First hole band in a continuum model of twisted bilayer MoS₂ at 3.7°

Take a moiré period of 4.9 nm and a mass of 0.55 mₑ, rounded so that a wave p = (h, j), in reciprocal vectors 60° apart, costs 152|p|² = 152(h² + hj + j²) meV. Summing over g = (1, 0), (−1, 1), (0, −1), and with illustrative couplings, one valley's holes see −42 Σ cos(g·r + 50°) in layer 1 and −42 Σ cos(g·r − 50°) in layer 2. Tunnelling out of layer 2 multiplies by −6 Σ exp(iq·r), over q = (−1/3, −1/3), (2/3, −1/3), (−1/3, 2/3). Bloch vector k has p = k + G + K in layer 1 and k + G − K in layer 2, with K = (1/3, 1/3). G is any reciprocal vector. With bands E₁(k) ≤ E₂(k) ≤ …, bound the first one's width W and the gap Δ = min E₂ − max E₁, and test whether the band is topological.

Bounds not marked as approximate are rounded outwards (lower ones down, upper ones up), scaled squared distances up and margins down. Percentages and bounds on W and Δ come from the printed numbers.

The potential is at least −81 and the tunnelling at most 18 in norm, so H ≥ 152|p|² − 99. Using that on the waves beyond a cutoff, in the Schur complement, gives a lower matrix to set against Ritz's. At Γ and ±K, combine each wave with its turns by 120°, which takes (1, 0) to (−1, 1), and by 240°, weighted by 1, ωᵐ and ω²ᵐ, with ω = exp(2πi/3). H conserves this rotation index m, and the waves with |p|² ≤ 1/3 give these small matrices:

k | m | layer: diagonal entry | size of coupling | lowest level ≤ | with more waves
Γ | 0 | 1: 152/3 − 42 cos 50° ≈ 23.67; 2: 152/3 − 42 cos 50° ≈ 23.67 | 12 | 11.7 | [3.5, 3.6]
Γ | 1 | 1: 152/3 − 42 cos 170° ≈ 92.03; 2: 152/3 − 42 cos 170° ≈ 92.03 | 6 | 86.1 | [67.4, 67.5]
Γ | 2 | 1: 152/3 − 42 cos 290° ≈ 36.302; 2: 152/3 − 42 cos 290° ≈ 36.302 | 6 | 30.4 | [27.4, 27.5]
K | 0 | 1: 152/3 − 42 cos 50° ≈ 23.67; 2: 0 | 6√3 | −3.9 | [−17.7, −17.6]
K | 1 | 1: 152/3 − 42 cos 290° ≈ 36.302 | – | 36.4 | [32.1, 32.2]
K | 2 | 1: 152/3 − 42 cos 170° ≈ 92.03 | – | 92.1 | [74.9, 75.0]

Inversion with the layers swapped gives −K the levels of K, with the same m. In the whole zone |k| ≤ 1/√3, and one lower matrix serves for all levels below 29 if the omitted waves lie higher:

waves | omitted waves at least | upper − lower for E₁ and E₂ at the corners
24 | 152(√(13/3) − 1/√3)² − 99 ≈ 245 | up to about 1.2
42 | 152(√(19/3) − 1/√3)² − 99 ≈ 473 | up to about 0.029
72 | 152(√(31/3) − 1/√3)² − 99 ≈ 958 | up to about 0.00015

The symmetry k → −k, the rotations and a mirror with complex conjugation leave 1/12 of the zone, a triangle with corners Γ = (0, 0), M = (1/2, 0) and K = (1/3, 1/3). Cut it into cells, and let μ ≤ E₁ be the lower matrix's least eigenvalue. For any point c, μ − 152|k − c|² is concave in k, so its least value at the corners bounds the whole cell. With rounded entries, four triangles give E₁ ≥ −18.3:

corners | μ there | c | 152 × squared distance to c | least difference
Γ, M, (1/6, 1/6) | 3.5, −13.1, −9.4 | (0.36, 0) | 19.7, 3.0, 5.1 | −16.2
(1/6, 1/6), (1/3, 1/12), K | −9.4, −12.3, −17.7 | (0.33, 0.28) | 8.9, 5.8, 0.5 | −18.3
(1/3, 1/12), (5/12, 1/6), K | −12.3, −15.8, −17.7 | (0.33, 0.28) | 5.8, 1.7, 0.5 | −18.2
(1/3, 1/12), M, (5/12, 1/6) | −12.3, −13.1, −15.8 | (0.42, 0.15) | 2.7, 2.6, 0.1 | −15.9

From above, freeze each cell's lowest state at its centre. Its energy is convex in k, so the corners prove E₁ ≤ 8.6:

corners | frozen state's energy there
Γ, (1/4, 0), (1/12, 1/12) | 8.6, −3.8, −0.4
(1/12, 1/12), (1/4, 0), (1/6, 1/6) | −0.1, −4.8, −8.0
(1/6, 1/6), M, K | −7.6, −8.7, −15.7
(1/4, 0), M, (1/6, 1/6) | −5.3, −10.8, −6.7

E₂ is bounded from below like E₁, after adding to the lower matrix a large multiple of the projector on the centre's lowest state, which has rank one. Conversely, E₁ ≤ −17.6898 at K, E₁ ≥ 3.5798 at Γ and E₂ ≤ 5.6268 at M, so Δ ≤ 2.0470 and W ≥ 21.2696. The slack is the distance to that, as a share of it. Now bisect the worst cell repeatedly, each half keeping its parent's bound if that is better. Here the corner values and distances aren't rounded.

triangles, at most | min E₁ ≥ | max E₁ ≤ | min E₂ ≥ | W ≤ | slack | time
4 | −18.2 | 8.6 | 3.1 | 26.8 | 26% | 0.2 s
16 | −17.6944 | 3.5817 | 5.6024 | 21.2761 | 0.031% | 0.7 s

So 21.2696 ≤ W ≤ 21.2761 and 2.0207 ≤ Δ ≤ 2.0470 meV. The band is isolated, with Δ/W ≥ 0.094, and has m = 0, 0 and 0 at Γ, K and −K. Up to sign, their sum is the Chern number modulo 3, so that is a multiple of 3, perhaps zero.

As the phase varies from its 50°, these are the lowest state's m and the least margin by which it lies below the next:

phase | Γ | K | −K
10° | 0, by 28 | 0, by 31 | 0, by 31
40° | 0, by 27 | 0, by 35 | 0, by 35
70° | 2, by 6.9 | 0, by 32 | 0, by 32
100° | 2, by 6.7 | 0, by 19 | 0, by 19
130° | 2, by 6.6 | 0, by 17 | 0, by 17
160° | 2, by 7.8 | 0, by 25 | 0, by 25

So bands 1 and 2 touch at Γ between 40 and 70°.